The C7–S8 π bond order in thiazolo[5,4-d]thiazole from density matrices under an energy cap

Thiazolo[5,4-d]thiazole, C₄H₂N₂S₂, has the SMILES c1nc2scnc2s1, whose order numbers its heavy atoms. It is held planar, with these (y, z) in Å and their images under (y, z) → (−y, −z): C1 (−0.23, 2.16), N2 (−1.23, 1.31), C3 (−0.69, 0.05), S4 (−1.36, −1.51). Hydrogens lie on the outer bisectors, with C–H = 1.09 Å. Ĥ is the Coulomb Hamiltonian of 10 π electrons (62 more are frozen) in 8 orbitals: π₁² π₂² π₃² π₄² π₅² of Hartree–Fock (RHF) in cc-pVDZ, and the 3 virtual π combinations closest to the STO-3G space. Its rounded integrals define a finite-basis problem, not the continuum one. Energies are in mEh, with totals counted from E(RHF) = −1056.576 Eh. The Fock levels are π₁ −616 (20% each on C3 and C7), π₂ −520 (20% each on C1 and C5), π₃ −441 (30% each on S4 and S8), π₄ −364 (31% each on S4 and S8), π₅ −325 (25% each on C3 and C7), π₆ 164 (25% each on C1 and C5), π₇ 254 (21% each on C1 and C5) and π₈ 332 (30% each on C3 and C7). Percentages are uncertified weights of orbitals on atoms and, below, of vectors in excitations i → a of the RHF determinant (only the largest are listed).

ψ is the lowest of 600 ¹Ag states (in C₂h), and A is the C7–S8 π bond order, ½(u†v + v†u) summed over spin, for their atomic p_x orbitals u and v, averaged over its C₂h images. Operators are projected on these states. Atomic orbitals are the valence STO-3G functions, projected on the active orbitals and Löwdin-orthogonalized. Enclose ⟨A⟩ in ψ by semidefinite programs over the 580 elements of the one- and two-electron density matrices, given the electron number N, the spin S and an upper bound U on the energy. Bounds are rounded outwards. Widths are taken from the printed bounds; other table entries, intermediate steps and diagnostics use unrounded values.

The one-electron matrix of A has the rounded eigenvalues −0.25 (×2), 0 (×4), 0.25 (×2). Filling the unrounded ones from either end with 5 pairs gives A₋ = −1 ≤ A ≤ A₊ = 1. Shell by shell, RHF gives 2×0.1408 (π₁) − 2×0.0273 (π₂) + 2×0.1678 (π₃) + 2×0.0045 (π₄) − 2×0.1002 (π₅) ≈ 0.371. Every state has ⟨O†O⟩ ≥ 0 for O ~ aa (D), a†a† (Q) and a†a (G), and ⟨O†O + OO†⟩ ≥ 0 for aaa (T1) and a†aa (T2). For O ~ a†a that keep its spin and spatial symmetry, the eigenstate ψ also obeys 12 Brillouin equations ⟨[Ĥ, O]⟩ = 0 (B) and, being the lowest, stability, ⟨[O†, [Ĥ, O]]⟩ ≥ 0 (St). So ⟨A⟩ lies between the extremes of A over all density matrices that pass these tests and have ⟨Ĥ⟩ ≤ U; no gap is needed. With U = −75.74, from full CI, verified dual solutions give these intervals, whose widths are in units of 0.0115, the distance from RHF's 0.3713 to the uncertified true 0.3598:
conditions | largest block | seconds | energy ≥ | ⟨A⟩ | width
D and occupations ≤ 2 | 20 | 0.32 | −3365 | [A₋, A₊] | 170
DQ | 20 | 0.65 | −202 | [−0.10, 0.62] | 63
DQG | 32 | 0.98 | −84.4 | [0.28, 0.44] | 14
DQG + B | 32 | 1.1 | −84.4 | [0.331, 0.389] | 5.0
DQG + T1 + T2 | 256 | 40 | −75.95 | [0.347, 0.372] | 2.2
DQG + T1 + T2 + B | 256 | 36 | −75.95 | [0.3561, 0.3635] | 0.64

B removes 64% of the DQG width. It cannot raise the energy bound, since the relaxed set is closed under orbital rotations. T1 and T2 take the distance from that bound to U from 8.66 to 0.21, for which a square-root law predicts a width of 0.16×√(0.21/8.66) ≈ 0.025; it is 0.025. Keeping occupations between 0 and 2, DQG + B gives [0.326, 0.396] without D, [0.29, 0.43] without Q and [−0.04, 0.53] without G.

On states of this N and S, with the squares O†O sorted by O's spin, the DQG certificates read, with rounded multipliers, A − 0.28 ⪰ 0.00485(U − Ĥ) + squares, whose mean in ψ includes 35% from singlet G, 23% from triplet G and 22% from singlet Q; and 0.44 − A ⪰ 0.00422(U − Ĥ) + squares, whose mean in ψ includes 33% from singlet G, 23% from singlet Q and 20% from triplet G. DQG's extreme one-electron density matrices (uncertified) differ most in:
element | of A | at the minimum | in ψ | at the maximum
π₃–π₈ | 0.138 | −0.116 | 0.001 | 0.120
π₅–π₇ | 0.076 | −0.067 | −0.006 | 0.110
π₂–π₈ | 0.09 | −0.059 | 0.001 | 0.056
π₄–π₇ | 0.057 | −0.056 | −0.015 | 0.046
The minimum has |⟨[Ĥ, O]⟩| = 120 for the rotation of π₃ into π₈, and a violated doublet T2 condition, led by a†(π₈) a(π₅) a(π₈). The maximum has |⟨[Ĥ, O]⟩| = 110 for the rotation of π₃ into π₈, and a violated doublet T2 condition, led by a†(π₈) a(π₇) a(π₄).

Looser caps give these intervals, beside the extremes over genuine states under the same cap:
cap U | all ¹Ag states (uncertified) | DQG | DQG + B | DQG + B + St
none | – | [A₋, A₊] | [−0.81, 0.88] | [−0.21, 0.78]
0 (RHF) | [0.10, 0.57] | [0.08, 0.59] | [0.23, 0.46] | [0.23, 0.46]
−71.3 (CISD) | [0.30, 0.41] | [0.26, 0.46] | [0.323, 0.396] | [0.323, 0.396]
−75.74 (full CI) | [0.3585, 0.3610] | [0.28, 0.44] | [0.331, 0.389] | [0.331, 0.389]

Under the RHF and CISD caps, DQG + B gives a narrower interval than perfect knowledge of which density matrices belong to states would. With no cap, B and St leave 50% of DQG's interval, and B alone 84%. The RHF value, 0.37128, is first excluded by DQG + T1 + T2 + B, and that proves that correlation in this space lowers ⟨A⟩ by 0.0077 to 0.0152.